Ground-state bootstrap of three coupled Kerr oscillators with two-photon driving

Bosonic modes a, b and c have, with no cut-off on the number of quanta,
  H = a†²a² + 2a†a − 2(a†² + a²) + b†²b² + 2b†b − 2(b†² + b²) + c†²c² + 2c†c − 2(c†² + c²) + 0.5(a†²b² + b†²a²) + 0.5(b†²c² + c†²b²).
Bound its lowest eigenvalue E₀ on both sides.

Bounds, including derived ones, are rounded outwards (lower ones down, upper ones up). Widths and growth factors come from the printed numbers, and keep two significant digits.

Means are taken in a ground state, averaged over c → −c, b → −b, a → −a, (a, c) → (c, a) and complex conjugation, so they are real. The equations of motion are
  [a, H] = 2a†a² + a†b² − 4a† + 2a
  [b, H] = b†a² + 2b†b² + b†c² − 4b† + 2b
  [c, H] = c†b² + 2c†c² − 4c† + 2c
Stationarity, ⟨[O, H]⟩ = 0, gives
  O = a²: 4⟨a†a³⟩ + 2⟨a†ab²⟩ + 6⟨a²⟩ − 8⟨a†a⟩ + ⟨b²⟩ − 4 = 0
  O = b²: 2⟨b†a²b⟩ + 4⟨b†b³⟩ + 2⟨b†bc²⟩ + ⟨a²⟩ + 6⟨b²⟩ − 8⟨b†b⟩ + ⟨c²⟩ − 4 = 0
  O = c²: 2⟨c†b²c⟩ + 4⟨c†c³⟩ + ⟨b²⟩ + 6⟨c²⟩ − 8⟨c†c⟩ − 4 = 0
  O = b†²a²: 4⟨a†b†²a³⟩ − 2⟨a†²b†a²b⟩ − 4⟨b†³a²b⟩ − 2⟨b†c†²a²b⟩ + 2⟨a†b†²ab²⟩ − ⟨a†²a²⟩ + 8⟨b†a²b⟩ − ⟨c†²a²⟩ − 8⟨a†ab²⟩ + ⟨b†²b²⟩ + 4⟨a²⟩ − 4⟨b²⟩ = 0
  O = c†²b²: 2⟨b†c†²a²b⟩ + 4⟨b†c†²b³⟩ − 2⟨b†²c†b²c⟩ − 4⟨c†³b²c⟩ + 2⟨b†c†²bc²⟩ + ⟨c†²a²⟩ − ⟨b†²b²⟩ + 8⟨c†b²c⟩ − 8⟨b†bc²⟩ + ⟨c†²c²⟩ + 4⟨b²⟩ − 4⟨c²⟩ = 0
No operator lowers the ground energy, so ⟨O†[H, O]⟩ ≥ 0:
  O = a: −2⟨a†²a²⟩ − ⟨b†²a²⟩ + 4⟨a²⟩ − 2⟨a†a⟩ ≥ 0
  O = a†: 2⟨a†²a²⟩ + ⟨b†²a²⟩ − 4⟨a²⟩ + 6⟨a†a⟩ + 2 ≥ 0
  O = b: −⟨b†²a²⟩ − 2⟨b†²b²⟩ − ⟨c†²b²⟩ + 4⟨b²⟩ − 2⟨b†b⟩ ≥ 0
  O = b†: ⟨b†²a²⟩ + 2⟨b†²b²⟩ + ⟨c†²b²⟩ − 4⟨b²⟩ + 6⟨b†b⟩ + 2 ≥ 0
  O = a†a: −2⟨b†²a²⟩ + 8⟨a²⟩ ≥ 0
  O = a†b: −⟨a†b†²a³⟩ + 2⟨a†²b†a²b⟩ + ⟨b†³a²b⟩ − 2⟨a†b†²ab²⟩ − ⟨a†c†²ab²⟩ − 4⟨b†a²b⟩ − ⟨b†²a²⟩ + 4⟨a†ab²⟩ + 4⟨a†b†ab⟩ − 2⟨b†²b²⟩ − ⟨c†²b²⟩ + 4⟨b²⟩ ≥ 0

For a short certificate, H equals −3.94 + Σ v†Gv, where the positive pivots of G's Gaussian elimination show that it is a sum of squares:
  v = (c², b², a², 1), G = [1, 0.5, 0, −1.125; 0.5, 1, 0.5, −1.344; 0, 0.5, 1, −1.125; −1.125, −1.344, −1.125, 2.656], pivots ≈ 1.0, 0.75, 0.67, 0.029
    v†Gv = a†²a² + 0.5(a†²b² + b†²a²) + b†²b² + 0.5(b†²c² + c†²b²) + c†²c² − 1.125(a†² + a²) − 1.344(b†² + b²) − 1.125(c†² + c²) + 2.656
  v = (a, a†), G = [1.482, −0.875; −0.875, 0.518], pivots ≈ 1.5, 0.0014
    v†Gv = −0.875(a†² + a²) + 2a†a + 0.518
  v = (b, b†), G = [1.752, −0.656; −0.656, 0.248], pivots ≈ 1.8, 0.0024
    v†Gv = −0.656(b†² + b²) + 2b†b + 0.248
  v = (c, c†), G = [1.482, −0.875; −0.875, 0.518], pivots ≈ 1.5, 0.0014
    v†Gv = −0.875(c†² + c²) + 2c†c + 0.518
So E₀ ≥ −3.94.

By themselves, squares O†O with O above degree 2 add nothing, since their leading terms can't cancel. They count in the rows that impose both ⟨O†O⟩ ≥ 0 and ⟨O†[H, O]⟩ ≥ 0. The table has the least and greatest ⟨H⟩ that the constraints allow, for all O up to a degree, from exactly checked semidefinite duals. The width between them is relative to 1.66, the best upper bound's gain over the best coherent state, whose energy is about −2.

constraints | free moments | lower | upper | width | seconds
squares only | 19 | −3.91 | none | — | 0.09
both, degree 2 | 31 | −3.91 | −3.00 | 0.55 | 0.2
both, degree 3 | 99 | −3.66338 | −3.626 | 0.023 | 2
both, degree 4 | 226 | −3.6629013 | −3.662805 | 5.8×10⁻⁵ | 23

A trial state with 18 oscillator states a mode gives E₀ ≤ −3.6628968. With constraints left out at degree 3, each bound's distance from the opposite end of the best interval, [−3.6629013, −3.6628968], grows by the factor in brackets:

restriction | lower | upper
O above degree 2 only annihilates | −3.89 (×470) | −3.06 (×16)
O above degree 2 has at most one creation operator | −3.6645 (×3.3) | −3.08 (×16)
no O above degree 2 mixes modes | −3.91 (×510) | −3.00 (×18)
⟨O†[H, O]⟩ ≥ 0 only to degree 2, stationarity kept | −3.66338 (×1.0) | −3.09 (×16)
⟨O†O⟩ only to degree 2 | −3.90 (×490) | −3.29 (×10)

With ⟨H⟩ at most the trial state's energy, the constraints bound other means, beside uncertified values.

mean of | certified at degree 3 | an optimum with squares only
a†a | [0.4479, 0.4504] | 0.54
b†b | [0.1957, 0.1972] | 0.16
a†²a² | [0.6370, 0.6397] | 0.82
a†² + a² | [1.5433, 1.5475] | 1.81
a†b†ab | [0.0616, 0.0644] | 0.17

The best coherent state, rounded to a = 1, b = 0 and c = −1, gives E₀ ≤ −2.000. On the Fock states |0, 0, 0⟩, |0, 0, 2⟩, |0, 2, 0⟩, |2, 0, 0⟩, |2, 0, 2⟩,
  H = [0, −2√2, −2√2, −2√2, 0; −2√2, 6, 1, 0, −2√2; −2√2, 1, 6, 1, 0; −2√2, 0, 1, 6, −2√2; 0, −2√2, 0, −2√2, 12],
and the vector (1, 0.34, 0.25, 0.34, 0.13) gives E₀ ≤ −2.6. The ratio ⟨a†²a²⟩/⟨a†a⟩² is in [3.140, 3.189], so the quanta are bunched. The variance of i(a† − a) is in [0.3483, 0.3575], below the vacuum's 1. The covariance of a†a and b†b is negative, in [−0.0273, −0.0232].